3-state Potts model on the hyperoctagon lattice, with J₁, J₂, J₃, J₄ and J₄′

The infinite hyperoctagon lattice has sites (1,0,−1), (0,0,0), (−1,1,0), (0,−1,1), repeated with periods (2,2,2), (2,−2,2) and (−2,2,2), with metric R² = x² + y² + z². Each site has one of 3 colours s, and H = Σ J δ(sᵢ, sⱼ), counting each pair once, with couplings labelled by symmetry class.

class | R² | example | pairs per site
1 | 2 | (0,0,0) to (−1,1,0) | 3/2
2 | 6 | (2,1,−1) to (0,0,0) | 3
3 | 10 | (0,0,0) to (3,1,0) | 3
4 | 12 | (0,0,0) to (−2,2,2) | 3
4′ | 12 | (0,0,0) to (2,2,2) | 1

Bound the ground-state energy per site, E₀, for (J₁, J₂, J₃, J₄, J₄′) = (10, 5, 2, 4, 2), (6, 3, −1, 3, 2) and (5, 3, 3, 1, 1).

With spatial averages P = ⟨δ(sᵢ, sⱼ)⟩, the energy per site is E = (3/2)J₁P₁ + 3J₂P₂ + 3J₃P₃ + 3J₄P₄ + J₄′P₄′. An inequality that holds in every state of a small cluster can be averaged over all the cluster's symmetry images. That makes it a linear constraint on these moments in any configuration, periodic or not. Below, a, b, c, … are the values on a cluster's sites, in order, and brackets give the classes of their pairs. Each step adds a constraint that the last optimum violates, and minimizes E again. The steps were picked from a wider search, with the final certificate known.

For (10, 5, 2, 4, 2), E = 15P₁ + 15P₂ + 6P₃ + 12P₄ + 2P₄′. Term by term, E ≥ 0 at the moments (P₁, P₂, P₃, P₄, P₄′) = (0, 0, 0, 0, 0).
On the tetrahedron a (1,0,−1), b (0,0,0), c (−1,1,0), d (−1,2,1) [ab, bc, cd in class 1; ac, bd in 2; ad in 4], unit weights give ⟨Σ N²⟩ = 4 + 6P₁ + 4P₂ + 2P₄ ≥ 4+1+1, or L₁ = −1 + 3P₁ + 2P₂ + P₄ ≥ 0. Here N is the total weight of the sites of one colour, and 3 integers with a given sum have the least Σ N² when as equal as possible. It was −1 at the last optimum; now linear programming gives E ≥ 5 at (1/3, 0, 0, 0, 0).
On the tetrahedron a (1,−1,−2), b (2,2,−2), c (0,0,0), d (3,1,0) [ac, bd in 2; ab, cd in 3; ad, bc in 4], unit weights give ⟨Σ N²⟩ = 4 + 4P₂ + 4P₃ + 4P₄ ≥ 4+1+1, or L₂ = −1 + 2P₂ + 2P₃ + 2P₄ ≥ 0. It was −1; now E ≥ 15/2 at (0, 1/2, 0, 0, 0).
On a (1,0,−1), b (2,1,−1), c (0,0,0), d (−1,1,0), e (0,−1,1), with [ab] for δ(a, b), add these lines, whose means follow the arrows:
  2([ab] + [ac] + [cd] + [ce]) → 8P₁
  2[bc] + [ad] + [ae] + [de] → 5P₂
  2[bd] → 2P₃
  2[be] → 2P₄
Over 3⁵ states the least sum is 3, so L₃ = −3 + 8P₁ + 5P₂ + 2P₃ + 2P₄ ≥ 0. It was −1/2; now E ≥ 54/7 at (1/7, 2/7, 3/14, 0, 0).
On a (1,0,−1), b (−2,1,−1), c (0,0,0), d (0,−1,1), e (−1,2,1) [ac, cd in 1; ad, bc, be, ce in 2; ab, de in 3; ae, bd in 4], unit weights give ⟨Σ N²⟩ = 5 + 4P₁ + 8P₂ + 4P₃ + 4P₄ ≥ 4+4+1, or L₄ = −1 + P₁ + 2P₂ + P₃ + P₄ ≥ 0. It was −1/14; now E ≥ 8 at (1/9, 1/3, 2/9, 0, 0).
The certificate is E − 8 = L₁ + L₃ + 4L₄ + 5P₄ + 2P₄′, in which no term is negative. From above, a search of periodic cells suggests colour 1 where 3x + 2z ≡ 0, 3, 4, 7 mod 12; colour 2 for 2, 5, 8, 11; otherwise colour 3 (24-site cell). Per cell 4 of 36, 24 of 72, 16 of 72, 0 of 72 and 0 of 24 pairs are alike, which matches the optimum, so E₀ = 8.
Relative to the ordering energy (a uniformly random configuration’s energy minus this one’s), 50/3 − 8 = 26/3, the gap went 92%, 35%, 5.8%, 3.3%, 0, and dropping one constraint reopens it to 5.8% (L₁), 5.8% (L₃) or 3.3% (L₄). For general couplings the multipliers are (12J₂ − J₁ − 22J₃)/6 on L₁, (J₁ − 3J₂ + 4J₃)/3 on L₃, (6J₂ + J₃ − 2J₁)/3 on L₄, (J₁ − 12J₂ + 4J₃ + 18J₄)/6 on P₄ and J₄′ on P₄′. Varying J₂ alone, the proof holds for 9/2 ≤ J₂ ≤ 6. Above 6 the structure is beaten by colour 1 where z ≡ 0 mod 3; colour 2 for 1; otherwise colour 3 (12-site cell), with moments (1/3, 0, 2/3, 0, 0).

For (6, 3, −1, 3, 2), E = 9P₁ + 9P₂ − 3P₃ + 9P₄ + 2P₄′. With L₁ to L₄, E ≥ 0 at (1/3, 0, 1, 0, 0).
On the tetrahedron a (0,0,0), b (3,1,0), c (0,−1,1), d (2,1,3) [ac in 1; ab, bd in 3; cd in 4; ad, bc in a further class 5, with R² = 14], weights 1, −1, 1, 1 give ⟨Σ N²⟩ = 4 + 2P₁ − 4P₃ + 2P₄ ≥ 1+1, or L₅ = 1 + P₁ − 2P₃ + P₄ ≥ 0. It was −2/3; now E ≥ 1 at (1/3, 0, 2/3, 0, 0).
The certificate is E − 1 = (5/2)L₁ + (3/2)L₅ + 4P₂ + 5P₄ + 2P₄′. Take colour 1 where z ≡ 0 mod 3; colour 2 for 1; otherwise colour 3 (12-site cell). Per cell 6 of 18, 0 of 36, 24 of 36, 0 of 36 and 0 of 12 pairs are alike, which matches the optimum, so E₀ = 1.
Relative to the ordering energy, 26/3 − 1 = 23/3, the gap went 13%, 0, and dropping one constraint reopens it to 1.9% (L₁) or 13% (L₅). As P₃ = 2/3 + (1/6)L₁ − (1/2)L₅ − (1/3)P₂ + (1/3)P₄, any configuration within ε of E₀ has 2/3 − (1/3)ε ≤ P₃ ≤ 2/3 + (1/15)ε.

For (5, 3, 3, 1, 1), E = (15/2)P₁ + 9P₂ + 9P₃ + 3P₄ + P₄′. With L₁ to L₅, E ≥ 15/4 at (1/6, 0, 0, 5/6, 0).
On the tetrahedron a (1,0,−1), b (2,1,−1), c (0,0,0), d (−1,1,0) [ab, ac, cd in 1; ad, bc in 2; bd in 3], unit weights give ⟨Σ N²⟩ = 4 + 6P₁ + 4P₂ + 2P₃ ≥ 4+1+1, or L₆ = −1 + 3P₁ + 2P₂ + P₃ ≥ 0. It was −1/2; now E ≥ 9/2 at (1/9, 1/3, 0, 2/9, 0).
On the tetrahedron a (0,0,0), b (3,1,0), c (1,−1,2), d (2,2,2) [ac, bd in 2; ab, cd in 3; ad, bc in 4′], unit weights give ⟨Σ N²⟩ = 4 + 4P₂ + 4P₃ + 4P₄′ ≥ 4+1+1, or L₇ = −1 + 2P₂ + 2P₃ + 2P₄′ ≥ 0. It was −1/3; now E ≥ 14/3 at (1/9, 1/3, 0, 2/9, 1/6).
On the tetrahedron a (1,0,−1), b (0,0,0), c (3,1,0), d (1,−1,2) [ab in 1; ac, bd in 2; ad, bc in 3; cd in 4′], unit weights give ⟨Σ N²⟩ = 4 + 2P₁ + 4P₂ + 4P₃ + 2P₄′ ≥ 4+1+1, or L₈ = −1 + P₁ + 2P₂ + 2P₃ + P₄′ ≥ 0. It was −1/18; now E ≥ 85/18 at (1/9, 1/3, 0, 2/9, 2/9).
On a (1,0,−1), b (2,1,−1), c (0,0,0), d (−1,1,0), e (3,1,0), f (−1,2,1), g (3,2,1), k (0,3,1), l (2,2,2), m (1,3,2), add:
  2([ab] + [ac] + [be] + [cd] + [fk] + [gl] + [km] + [lm]) + [df] + [eg] → 18P₁
  3([bc] + [kl]) + [ad] + [ae] + [bg] + [cf] + [dk] + [el] + [fm] + [gm] → 14P₂
  2([bd] + [bl] + [ce] + [ck] + [fl] + [gk]) → 12P₃
  2([bk] + [cl]) → 4P₄′
Over 3¹⁰ states the least sum is 8, so L₉ = −4 + 9P₁ + 7P₂ + 6P₃ + 2P₄′ ≥ 0. It was −2/9; now E ≥ 24/5 at (1/10, 2/5, 0, 1/10, 3/20).
On a (1,0,−1), b (−2,1,−1), c (0,0,0), d (0,−1,1), e (−1,2,1), add:
  2([ac] + [cd]) → 4P₁
  2[ad] + [bc] + [be] + [ce] → 5P₂
  2([ab] + [de]) → 4P₃
  2([ae] + [bd]) → 4P₄
Over 3⁵ states the least sum is 3, so L₁₀ = −3 + 4P₁ + 5P₂ + 4P₃ + 4P₄ ≥ 0. It was −1/5; now E ≥ 29/6 at (1/9, 1/3, 0, 2/9, 1/3).
The certificate is E − 29/6 = (7/3)L₄ + (1/2)L₉ + (1/6)L₁₀ + 3P₃. Take colour 1 where 3x + 2z ≡ 0, 3, 4, 7 mod 12; colour 2 for 2, 5, 6, 9; otherwise colour 3 (24-site cell). Per cell 4 of 36, 24 of 72, 4 of 72, 12 of 72 and 4 of 24 pairs are alike, and the moments are (1/9, 1/3, 1/18, 1/6, 1/6), so 29/6 ≤ E₀ ≤ 5. The gap, 3·(1/18) = 1/6, comes from P₃ = 1/18. The search did not close it.
Relative to the ordering energy, 59/6 − 5 = 29/6, the gap went 26%, 10%, 6.9%, 5.7%, 4.1%, 3.4%, and dropping one constraint widens it to 8.3% (L₄), 5.7% (L₉) or 4.1% (L₁₀). The simpler choice of colour 1 at (0,0,0), (0,3,1), (3,1,4), (3,2,5); colour 2 at (2,2,−2), (1,0,−1), (3,1,0), (2,2,2), (1,0,3), (0,3,5); otherwise colour 3, with periods (4,0,0), (0,4,0), (0,0,8) (16-site cell) has moments (1/12, 1/2, 1/24, 0, 0), so the certificate's nonzero terms are L₄ = 1/8, L₉ = 1/2 and P₃ = 1/24, and it lies (7/3)·(1/8) + (1/2)·(1/2) + 3·(1/24) = 2/3 above the lower bound.

The searches whose results were kept took 0.5 s.